Casimir bounds for V₁₀Cr₄ as a polyhedron of 2 triangles, 5 quadrilaterals and 4 pentagons

Sites 1…5, 7, 8, 9, 11, 12 are V⁴⁺ (s = 1/2); sites 6, 10, 13, 14 are Cr³⁺ (s = 3/2). H = Σ J Sᵢ·Sⱼ over 23 bonds (model values, cm⁻¹):
J = 60 on 1–2, 1–4, 1–7, 2–3, 2–9, 3–4, 3–11, 4–5, 5–12, 7–8, 8–9, 11–12
J = 20 on 5–6, 6–7, 8–13, 8–14, 9–10, 10–11, 12–13, 12–14
J = 6 on 6–13, 10–14, 13–14
Bound E₀, the lowest of its 262,144 energies, by splitting H into solvable pieces.

Bounds are rounded outwards (lower ones down, upper ones up). Gaps, the slack and its shares come from the printed numbers.

If H is a sum of pieces, E₀ is at least the sum of their lowest eigenvalues. S(A) sums the spins on the sites A, so S(A)² = Σ s(s+1) + 2Σ Sᵢ·Sⱼ. Two such spins of sizes a and b, coupled to c (written a ⊗ b → c), have S(A)·S(B) = [c(c+1) − a(a+1) − b(b+1)]/2. Images are under the 4 symmetries generated by (1 2)(3 4)(5 11)(6 10)(7 9)(13 14) and (1 3)(2 4)(5 9)(6 10)(7 11)(8 12)(13 14).

Minimizing each bond, E₀ ≥ −12×60×(1/2)×(1/2 + 1) − 8×20×(1/2)×(3/2 + 1) − 3×6×(3/2)×(3/2 + 1) = −807.5. That would need S₁₃·S(6,8,12,14) = −2×3.75 − 2×1.25 = −10, below its minimum −7.5.

A star is a site with some of its neighbours. A linear program shares the couplings among stars:
  17 S₈·S(7,9,13,14) ≥ −17×(1/2)×(4 + 1) = −42.5; likewise S₁₂·S(5,11,13,14)
  30 S₁·S(2,4,7) ≥ −30×(1/2)×(3/2 + 1) = −37.5; likewise S₂·S(1,3,9), S₃·S(2,4,11) and S₄·S(1,3,5)
  20 S₅·S(4,6,12) ≥ −20×(1/2)×(5/2 + 1) = −35; likewise S₇·S(1,6,8), S₉·S(2,8,10) and S₁₁·S(3,10,12)
  3 S₁₃·S(6,8,12) ≥ −3×(3/2)×(5/2 + 1) = −15.75; likewise S₁₄·S(8,10,12)
  10 S₅·S(4,12) ≥ −10×(1/2)×(1 + 1) = −10; likewise S₇·S(1,8), S₉·S(2,8) and S₁₁·S(3,12)
  13 S₈·S(7,9) ≥ −13×(1/2)×(1 + 1) = −13; likewise S₁₂·S(5,11)
  3 S₁₃·S(6,14) ≥ −3×(3/2)×(3 + 1) = −18; likewise S₁₄·S(10,13)
Pairs in several pieces get their full J: 2×30 = 60 on 1–2, 1–4; 30 + 20 + 10 = 60 on 1–7; 20 + 17 + 13 + 10 = 60 on 5–12; 2×3 = 6 on 6–13, 13–14; 17 + 3 = 20 on 8–13 (and pairs equivalent by symmetry). So E₀ ≥ −2×42.5 − 4×37.5 − 4×35 − 2×15.75 − 4×10 − 2×13 − 2×18 = −508.5. Triangles such as S(8,13,14)² gain nothing. Bicliques such as S(1,3)·S(2,4) gain nothing.

Any state's mean energy bounds E₀ from above. A collinear state with 2, 4, 6, 8, 10, 12 down frustrates 1–7, 3–11, 13–14 and gives −18×15 − 2×13.5 + 13.5 + 2×15 = −253.5. In a coupled state Sᵢ acts as gᵢS(A) (projection theorem), with g = 1 at first. Joining A to B adds the energy K times the product S(A)·S(B), where K = Σ J gᵢgⱼ over the bonds between them:
  Align S(1,3) to 1: g = 1/2.
  Align S(2,4) to 1: g = 1/2.
  Align S(5,9,13,14) to 4: g = 1/8 for s = 1/2 and 3/8 for s = 3/2, inner bonds 6×2.25 = 13.5.
  Align S(6,8) to 2: g = 1/4 for s = 1/2 and 3/4 for s = 3/2.
  Align S(10,12) to 2: g = 1/4 for s = 1/2 and 3/4 for s = 3/2.
  S(1,3) with S(2,4), 1 ⊗ 1 → 0: product (0 − 2 − 2)/2 = −2, K = 4×60×(1/2)×(1/2) = 60, energy −120.
  S(10,12) with S₁₁, 2 ⊗ 1/2 → 3/2: product (3.75 − 6 − 0.75)/2 = −1.5, K = 20×(3/4) + 60×(1/4) = 30, energy −45; g scales by (6 − 1.5)/3.75 = 6/5 and −1/5.
  S(6,8) with S₇, 2 ⊗ 1/2 → 3/2: product (3.75 − 6 − 0.75)/2 = −1.5, K = 20×(3/4) + 60×(1/4) = 30, energy −45; g scales by (6 − 1.5)/3.75 = 6/5 and −1/5.
  S(5,9,13,14) with S(6,7,8), 4 ⊗ 3/2 → 5/2: product (8.75 − 20 − 3.75)/2 = −7.5, K = 20×(1/8)×(9/10) + 60×(1/8)×(3/10) + 6×(3/8)×(9/10) + 2×20×(3/10)×(3/8) = 11.025, energy −82.6875; g scales by (20 − 7.5)/8.75 = 10/7 and −3/7.
  S(5…9,13,14) with S(10,11,12), 5/2 ⊗ 3/2 → 1: product (2 − 8.75 − 3.75)/2 = −5.25, K = 60×(5/28)×(3/10) + 20×(5/28)×(9/10) + 2×20×(3/10)×(15/28) + 6×(15/28)×(9/10) = 15.75, energy −82.6875.
So E₀ ≤ 13.5 − 120 − 2×45 − 2×82.6875 = −361.875, with S = 1 carried by S(5…14).

method | certified E₀ | relative gap to −392.32
23 bonds | ≥ −807.50 | 106%
+ 84 stars | ≥ −508.50 | 30%
+ 2 triangles | ≥ −508.50 | 30%
+ 6 bicliques | ≥ −508.50 | 30%
+ mixtures of S(A)², S(B)², S(A)·S(B) on pairs, ≤ 6 connected sites, stars or bicliques (0.4 s) | ≥ −467.38 | 19%
SDP, ⟨O†O⟩ ≥ 0 for O linear in the spins (29 moments, <0.1 s) | ≥ −714.34 | 82%
SDP, O quadratic (914 moments, 1 s) | ≥ −405.87 | 3.5%
collinear | ≤ −253.50 | 35%
coupled | ≤ −361.87 | 7.8%
matrix-product state (80 multiplets kept, S = 1, 2 s) | ≤ −392.32 | 0

Uncertified ⟨Sᵢ·Sⱼ⟩, averaged over images, in the matrix-product state (coupled state in brackets): −0.48 (−0.50) on 1–2, −0.47 (−0.50) on 1–4, −0.10 (0.00) on 1–7, −1.00 (−0.98) on 5–6, −0.36 (−0.33) on 5–12, −2.99 (−2.53) on 6–13, −0.78 (−0.84) on 8–13, 1.86 (2.25) on 13–14. The last split's slack, −392.32 + 508.5 = 116.18, divides among its pieces by how far their means in that state (from unrounded correlations) exceed their minima:
piece | mean | minimum | share with images
3 S₁₃·S(6,14) | −3.4 | −18 | 25%
30 S₁·S(2,4,7) | −31.5 | −37.5 | 21%
20 S₅·S(4,6,12) | −29.3 | −35 | 20%
10 S₅·S(4,12) | −4.7 | −10 | 18%
17 S₈·S(7,9,13,14) | −38.7 | −42.5 | 7%
13 S₈·S(7,9) | −9.5 | −13 | 6%
3 S₁₃·S(6,8,12) | −13.6 | −15.75 | 4%
Rounding makes the shares total 101%.